Density-matrix bounds for HPOH⁺ as the P–O bond stretches, (6e, 6o)

The model geometry is planar Cs, with these bond lengths in Å: P–O 1.57; O–H1 0.98; P–H2 1.44. Angles: H1–O–P 118°, H2–P–O 95°. Dihedral: H1–O–P–H2 180°. From there P–O is set to r = 1.3, 1.57, 1.9, 2.3, 2.7, 3.1 and 3.9 Å, the pieces moving rigidly. At each point H is the Coulomb Hamiltonian of 6 electrons in the 6 natural orbitals of a ¹A′ CASSCF/cc-pVDZ solution, with 9 inner orbitals (8 a′, 1 a″) kept full. This finite model is defined by its integrals in double precision, and its lower bounds say nothing about the continuum.

Orbitals at 1.57 Å (Cs labels; main atomic weights):
1 (a′): σ(O–H1); O 2p 67%, H1 1s 25%
2 (a′): σ(P–O); O 2p 69%, P 3p 24%
3 (a″): π(P–O); O 2p 83%, P 3p 16%
4 (a″): π*(P–O); P 3p 55%, O 2p 13%, non-valence 32%
5 (a′): σ*(P–O); P 3p 44%, O 2p 13%, non-valence 27%
6 (a′): σ*(O–H1); H1 1s 57%, O 2p 21%, non-valence 14%

E(r) is H's lowest singlet eigenvalue, in millihartree (mEh) from −416.450 hartree. The correlation energy will mean its depth below the restricted Hartree–Fock solution of H that is reached from Φ, the closed-shell determinant of these orbitals with most weight in that state. How do the lower bounds hold up along this path, and do MP2 or coupled cluster fall below them?

Energy bounds are rounded outwards (lower ones down, upper ones up), and MP2, CCSD and CCSD(T) energies towards E. The bounds' gaps, and the percentages that follow, come from the printed numbers.

⟨H⟩ is linear in the one- and two-electron density matrices (the moments), so its minimum under conditions that every state obeys is a lower bound, here certified in interval arithmetic. The minimizing moments are called the optimum. With annihilators a, occupations n = a†a and their total N, ⟨B†B⟩ ≥ 0 for any linear combination B of monomials aa (D), a†a† (Q) or a†a (G). For aaa (T1) or a†aa (T2), the three-electron terms cancel in ⟨B†B + BB†⟩ ≥ 0. The moments are spin-invariant, and obey the sum rules ⟨X(N − 6)⟩ = ⟨XS_z⟩ = 0 for X = 1 or a†a.

Full CI gives the trial state Ψ (¹A′), which is numerically exact, so the gaps below are the lower bounds' own slack.
r | natural occupations | weight of Φ | correlation energy | E ≤
1.3 Å | 1.99 1.98 1.98 0.02 0.02 0.01 | 0.97 | 86.4 | 11.569
1.57 Å | 1.98 1.97 1.96 0.04 0.03 0.02 | 0.96 | 103 | −103.600
1.9 Å | 1.97 1.95 1.94 0.06 0.05 0.03 | 0.93 | 127 | −60.716
2.3 Å | 1.97 1.94 1.58 0.42 0.06 0.03 | 0.76 | 177 | 17.415
2.7 Å | 1.98 1.97 1.16 0.84 0.03 0.02 | 0.57 | 248 | 45.464
3.1 Å | 1.98 1.97 1.07 0.93 0.03 0.02 | 0.52 | 270 | 60.648
3.9 Å | 1.99 1.97 1.01 0.99 0.03 0.01 | 0.50 | 281 | 75.326

Lower bounds, with each gap as a share of the correlation energy:
r | DQ | DQG | DQG+T1 | DQG+T1+T2
1.3 Å | −392 (467%) | 9.28 (2.6%) | 10.471 (1.3%) | 11.381 (0.22%)
1.57 Å | −595 (477%) | −107.09 (3.4%) | −105.348 (1.7%) | −103.951 (0.34%)
1.9 Å | −658 (470%) | −66.79 (4.8%) | −64.14 (2.7%) | −61.569 (0.67%)
2.3 Å | −657 (381%) | 5.34 (6.8%) | 11.24 (3.5%) | 16.227 (0.67%)
2.7 Å | −517 (227%) | 38.62 (2.8%) | 44.152 (0.53%) | 45.239 (0.091%)
3.1 Å | −445 (187%) | 55.19 (2.0%) | 59.612 (0.38%) | 60.482 (0.061%)
3.9 Å | −374 (160%) | 70.69 (1.6%) | 74.429 (0.32%) | 75.205 (0.043%)
mean seconds | 0.03 | 0.05 | 0.1 | 0.5

Next is the DQG optimum, uncertified. An eigenvalue is the least value of a condition's mean square over B with coefficients of norm 1 (– if above −10⁻⁵).
r | DQG gap | largest difference from Ψ's occupations | T1 eigenvalue | T2 eigenvalue | gap closed by T1
1.3 Å | 2.289 | 0.0016 | −0.0019 | −0.0026 | 52%
1.57 Å | 3.49 | 0.0030 | −0.0033 | −0.0042 | 50%
1.9 Å | 6.074 | 0.0077 | −0.0049 | −0.0064 | 44%
2.3 Å | 12.075 | 0.020 | −0.013 | −0.021 | 49%
2.7 Å | 6.844 | 0.0076 | −0.0077 | −0.014 | 81%
3.1 Å | 5.458 | 0.0046 | −0.0078 | −0.013 | 81%
3.9 Å | 4.636 | 0.0050 | −0.0077 | −0.012 | 81%

At 1.57 Å, Ψ has the leading weights |222000⟩ 0.959, |211110⟩ 0.0098, |220200⟩ 0.0098 (digits are occupations of that point's natural orbitals, in order). The DQG optimum violates T1, for example on orbitals 1 [σ(O–H1)], 3 [π(P–O)], 4 [π*(P–O)] and 6 [σ*(O–H1)]. Take B₁ = a₆↑a₄↑a₁↓ and B₂ = a₄↓a₄↑a₃↑ (braces are anticommutators).
rounded mean of | Ψ | DQG
{B₁†, B₁} = n₁↓n₄↑n₆↑ + (1−n₁↓)(1−n₄↑)(1−n₆↑) = 1 − n₁↓ − n₄↑ − n₆↑ + n₁↓n₄↑ + n₁↓n₆↑ + n₄↑n₆↑ | 0.0037 | 0.0038
{B₂†, B₂} = n₃↑n₄↑n₄↓ + (1−n₃↑)(1−n₄↑)(1−n₄↓) | 0.0004 | −0.0001
{B₁†, B₂} = [n₄↑ + (1−n₄↑)]a†₁↓a†₆↑a₄↓a₃↑ = a†₁↓a†₆↑a₄↓a₃↑ | 0.0004 | 0.0020
The last column's −0.0001 for B₂ is already impossible, and the cross term makes it worse. For B = B₁ − 2B₂, ⟨B†B + BB†⟩ = 0.0038 − 4×0.0001 − 4×0.0020 = −0.0046, against 0.0037 in Ψ. Alone, this 2×2 block gives E ≥ −107.04, closing 1.4% of the gap.

That optimum also violates T2, for example on orbitals 1 [σ(O–H1)], 3 [π(P–O)], 4 [π*(P–O)] and 6 [σ*(O–H1)]. Take B₁ = a†₁↓a₃↑a₁↑ and B₂ = a†₄↓a₆↑a₁↑.
rounded mean of | Ψ | DQG
{B₁†, B₁} = n₁↑(1−n₁↓)n₃↑ + (1−n₁↑)n₁↓(1−n₃↑) = n₁↓ − n₁↑n₁↓ + n₁↑n₃↑ − n₁↓n₃↑ | 0.0035 | 0.0033
{B₂†, B₂} = n₁↑(1−n₄↓)n₆↑ + (1−n₁↑)n₄↓(1−n₆↑) | 0.0005 | −0.0001
{B₁†, B₂} = [n₁↑ + (1−n₁↑)]a†₃↑a†₄↓a₆↑a₁↓ = a†₃↑a†₄↓a₆↑a₁↓ | 0.0004 | 0.0020
The last column's −0.0001 for B₂ is already impossible, and the cross term makes it worse. For B = B₁ − 2B₂, ⟨B†B + BB†⟩ = 0.0033 − 4×0.0001 − 4×0.0020 = −0.0051, against 0.0039 in Ψ. Alone, this 2×2 block gives E ≥ −107.05, closing 1.1% of the gap.

At 2.3 Å, where the DQG gap is largest in mEh, Ψ has the leading weights |222000⟩ 0.758, |220200⟩ 0.188, |211110⟩ 0.019. The DQG optimum violates T1, for example on orbitals 3 [π(P–O)], 4 [π*(P–O)] and 5 [σ*(P–O)]. Take B₁ = a₅↓a₄↑a₃↑ and B₂ = a₅↑a₄↑a₃↓.
rounded mean of | Ψ | DQG
{B₁†, B₁} = n₃↑n₄↑n₅↓ + (1−n₃↑)(1−n₄↑)(1−n₅↓) = 1 − n₃↑ − n₄↑ − n₅↓ + n₃↑n₄↑ + n₃↑n₅↓ + n₄↑n₅↓ | 0.005 | 0.002
{B₂†, B₂} = n₃↓n₄↑n₅↑ + (1−n₃↓)(1−n₄↑)(1−n₅↑) | 0.003 | 0.000
{B₁†, B₂} = [n₄↑ + (1−n₄↑)]a†₃↑a†₅↓a₅↑a₃↓ = a†₃↑a†₅↓a₅↑a₃↓ | 0.003 | 0.006
In the last column B₂ has a mean square of about zero, which by Cauchy–Schwarz leaves no room for such a cross term. For B = B₁ − B₂, ⟨B†B + BB†⟩ = 0.002 + 0.000 − 2×0.006 = −0.010, against 0.002 in Ψ. Alone, this 2×2 block gives E ≥ 5.60, closing 2.2% of the gap.

That optimum also violates T2, for example on orbitals 2 [σ(P–O)], 3 [π(P–O)] and 4 [π*(P–O)]. Take B₁ = a†₂↑a₄↑a₃↑ and B₂ = a†₂↓a₄↓a₃↑.
rounded mean of | Ψ | DQG
{B₁†, B₁} = (1−n₂↑)n₃↑n₄↑ + n₂↑(1−n₃↑)(1−n₄↑) = n₂↑ − n₂↑n₃↑ − n₂↑n₄↑ + n₃↑n₄↑ | 0.005 | 0.002
{B₂†, B₂} = (1−n₂↓)n₃↑n₄↓ + n₂↓(1−n₃↑)(1−n₄↓) | 0.004 | 0.000
{B₁†, B₂} = −[n₃↑ + (1−n₃↑)]a†₂↓a†₄↑a₄↓a₂↑ = −a†₂↓a†₄↑a₄↓a₂↑ | −0.003 | −0.006
In the last column B₂ has a mean square of about zero, which by Cauchy–Schwarz leaves no room for such a cross term. For B = B₁ + B₂, ⟨B†B + BB†⟩ = 0.002 + 0.000 − 2×0.006 = −0.010, against 0.003 in Ψ. Alone, this 2×2 block gives E ≥ 5.54, closing 1.7% of the gap.

At 3.9 Å, Ψ has the leading weights |222000⟩ 0.497, |220200⟩ 0.483, |202020⟩ 0.0046. The DQG optimum violates T2, for example on orbitals 2 [σ(O–H1)], 3 [π(P–O)], 4 [π*(P–O)] and 5 [σ*(O–H1)]. Take B₁ = a†₃↓a₄↑a₂↑ and B₂ = a†₂↓a₅↑a₂↑.
rounded mean of | Ψ | DQG
{B₁†, B₁} = n₂↑(1−n₃↓)n₄↑ + (1−n₂↑)n₃↓(1−n₄↑) = n₃↓ − n₂↑n₃↓ + n₂↑n₄↑ − n₃↓n₄↑ | 0.4927 | 0.4913
{B₂†, B₂} = n₂↑(1−n₂↓)n₅↑ + (1−n₂↑)n₂↓(1−n₅↑) | 0.0011 | −0.0004
{B₁†, B₂} = −[n₂↑ + (1−n₂↑)]a†₂↓a†₄↑a₅↑a₃↓ = −a†₂↓a†₄↑a₅↑a₃↓ | 0.0164 | 0.0374
The last column's −0.0004 for B₂ is already impossible, and the cross term makes it worse. For B = B₁ − 8B₂, ⟨B†B + BB†⟩ = 0.4913 − 64×0.0004 − 16×0.0374 = −0.1327, against 0.3007 in Ψ. Alone, this 2×2 block, the better of two tried, gives E ≥ 71.12, closing 9.3% of the gap.

MP2, CCSD (iterated from the CISD amplitudes) and CCSD(T) are floating-point values for the same H, on the restricted Hartree–Fock solution that Φ relaxes to. A value below a lower bound is marked with the first rung that shows it. A ? means that the printed bounds do not decide. Unmarked values lie above E.
r | HOMO–LUMO gap (hartree) | MP2 | CCSD | CCSD(T)
1.3 Å | 1.27 | 16.9 | 11.93 | 11.88
1.57 Å | 1.02 | −98.8 | −102.85 | −103.00
1.9 Å | 0.73 | −57.4 | −58.2 | −59.55
2.3 Å | 0.34 | 84.4 | 35.6 | −37.5 < DQG
2.7 Å | 0.22 | 79.4 | 46.30 | 45.380 ?
3.1 Å | 0.18 | 93.4 | 60.97 | 58.5 < DQG+T1
3.9 Å | 0.13 | 85.9 | 75.281 ? | 60.2 < DQG
CCSD(T) is below this H's exact energy at 2.3 Å, 3.1 Å and 3.9 Å, at 2.3 Å by at least 16.227 − (−37.5) = 53.727 mEh (30% of the correlation energy).

One point's lower bound and another's upper bound enclose E(3.9 Å) − E(1.57 Å), which the trial energies put at 178.926.
conditions | at least | at most | width over that
DQG | 70.69 − (−103.600) = 174.29 | 75.326 − (−107.09) = 182.416 | 4.5%
DQG+T1 | 74.429 − (−103.600) = 178.029 | 75.326 − (−105.348) = 180.674 | 1.5%
DQG+T1+T2 | 75.205 − (−103.600) = 178.805 | 75.326 − (−103.951) = 179.277 | 0.26%
DQG proves that 1.57 Å is the lowest of these points in this orbital space, whereas DQ cannot rule out 1.3 Å, 1.9 Å, 2.3 Å, 2.7 Å, 3.1 Å or 3.9 Å.